Periodic minorants for the fluxonium potential 4φ² + 4 cos φ

A Josephson junction shunted by an inductor, at half a flux quantum, has H = 4n² + V in units of its charging energy, with V = 4φ² + 4 cos φ. Here n = −i d/dφ, and φ runs over the whole line. Bound the two lowest levels, E₀ and E₁.

Bounds, including those on π² and E₁ − E₀, are rounded outwards (lower ones down, upper ones up). Gaps come from the printed numbers.

Replacing the cosine by −4 leaves an oscillator of frequency 8, so E₀ ≥ 0 and E₁ ≥ 8.00. To do better, take a whole number M, put z = cos(φ/M), and keep the first J of the positive terms in φ² = M²[2(1 − z) + (1/3)(1 − z)² + (4/45)(1 − z)³ + …], for |φ| ≤ πM. Neumann cuts at ±πM only lower the levels, so in each parity the lesser of the inner level and the least V outside is a lower bound. With M = 1, V > 35.2 outside, as π² > 9.8, and J = 1 gives V ≥ −4z + 8 inside. The inner problem's lowest even and odd states ψ have the sign of a factor G, so μₜ = ∫zᵗGψ dφ are moments of a positive measure (Handy and Bessis). Write (H − E)Gh(z) = GR, with primes for d/dz. Then ∫GRψ dφ = 0 is their recursion.
For E₀, with G = 1 and μ₀ = 1:
  R = (4z² − 4)h″ + 4zh′ + (−4z + 8 − E)h
  −4μₜ₊₁ + [4(t² + 2) − E]μₜ − 4t(t − 1)μₜ₋₂ = 0
  μ₁ = 2 − 0.25E
  μ₂ = (96 − 20E + E²)/16
  μ₃ = (2176 − 576E + 44E² − E³)/64
At E = 6.477,
  h = z³ + 9z² + 38.4z + 47.4
  h′ = 3z² + 18z + 38.4
  h″ = 6z + 18
  R = −4z⁴ + 1.523z³ + 4.107z² − 1.5168z + 0.1902
R is positive for −1 < z < 1, with minimum 0.055 at z ≈ 0.178. As h > 0 too, the local energy E + R/h exceeds E, and E₀ > 6.477 (Barta).
For E₁, with G = sin(φ/2) and μ₀ = 1:
  R = (4z² − 4)h″ + (8z + 4)h′ + (−4z + 9 − E)h
  −4μₜ₊₁ + [(4t² + 4t + 9) − E]μₜ + 4tμₜ₋₁ − 4t(t − 1)μₜ₋₂ = 0
  μ₁ = 2.25 − 0.25E
  μ₂ = (169 − 26E + E²)/16
  μ₃ = (5737 − 1059E + 59E² − E³)/64
At E = 10.374,
  h = z³ + 12z² + 69.9z + 133.43
  h′ = 3z² + 24z + 69.9
  h″ = 6z + 24
  R = −4z⁴ − 1.374z³ + 3.912z² + 1.4374z + 0.26718
R is positive for −1 < z < 1. Also h > 0, so E₁ > 10.374.

The table has the best bounds found for other M and J too, each with an exactly checked h. Diagonalization guides the choice of M, E and the highest moment, and the times leave out the lower orders run first. The gap is from E₀'s lower bound to its best upper bound, which is given below, relative to E₁ − E₀ ≈ 6.35.

M | J | highest moment in either parity | E₀ ≥ | E₁ ≥ | gap | seconds
1 | 1 | 4 | 6.479 | 10.375 | 0.086 | 0.1
1 | 2 | 8 | 6.87 | 12.2 | 0.024 | 0.1
2 | 1 | 8 | 6.92 | 12.91 | 0.016 | 0.1
2 | 3 | 12 | 7.0231 | 13.3691 | 2.1×10⁻⁴ | 0.2
3 | 4 | 20 | 7.024407 | 13.37870 | 2.1×10⁻⁶ | 0.4
4 | 8 | 24 | 7.0244206233 | 13.37881049 | 1.3×10⁻⁹ | 0.9

For M = 2 and J = 3 the potential is (−64z³ + 792z² − 2112z + 1564)/45. Moments up to z⁴, z⁸ and z¹² give E₀ ≥ 4.4, 7.0179 and 7.0231.

From above, a Gaussian of variance v, and φ times it, have the energies
  1/v + 4v + 4 exp(−0.5v)
  3/v + 12v + 4(1 − v) exp(−0.5v)

oscillator states of each parity | v | E₀ ≤ | E₁ ≤
1 | 0.5 | 7.116 | 13.56
4 | 0.5 | 7.02442087 | 13.3788129
12 | 0.5 | 7.0244206318 | 13.37881077
45 | 0.2 | 7.0244206323 | 13.37881077

So the best bounds put the transition energy E₁ − E₀ in [6.354389858, 6.354390147].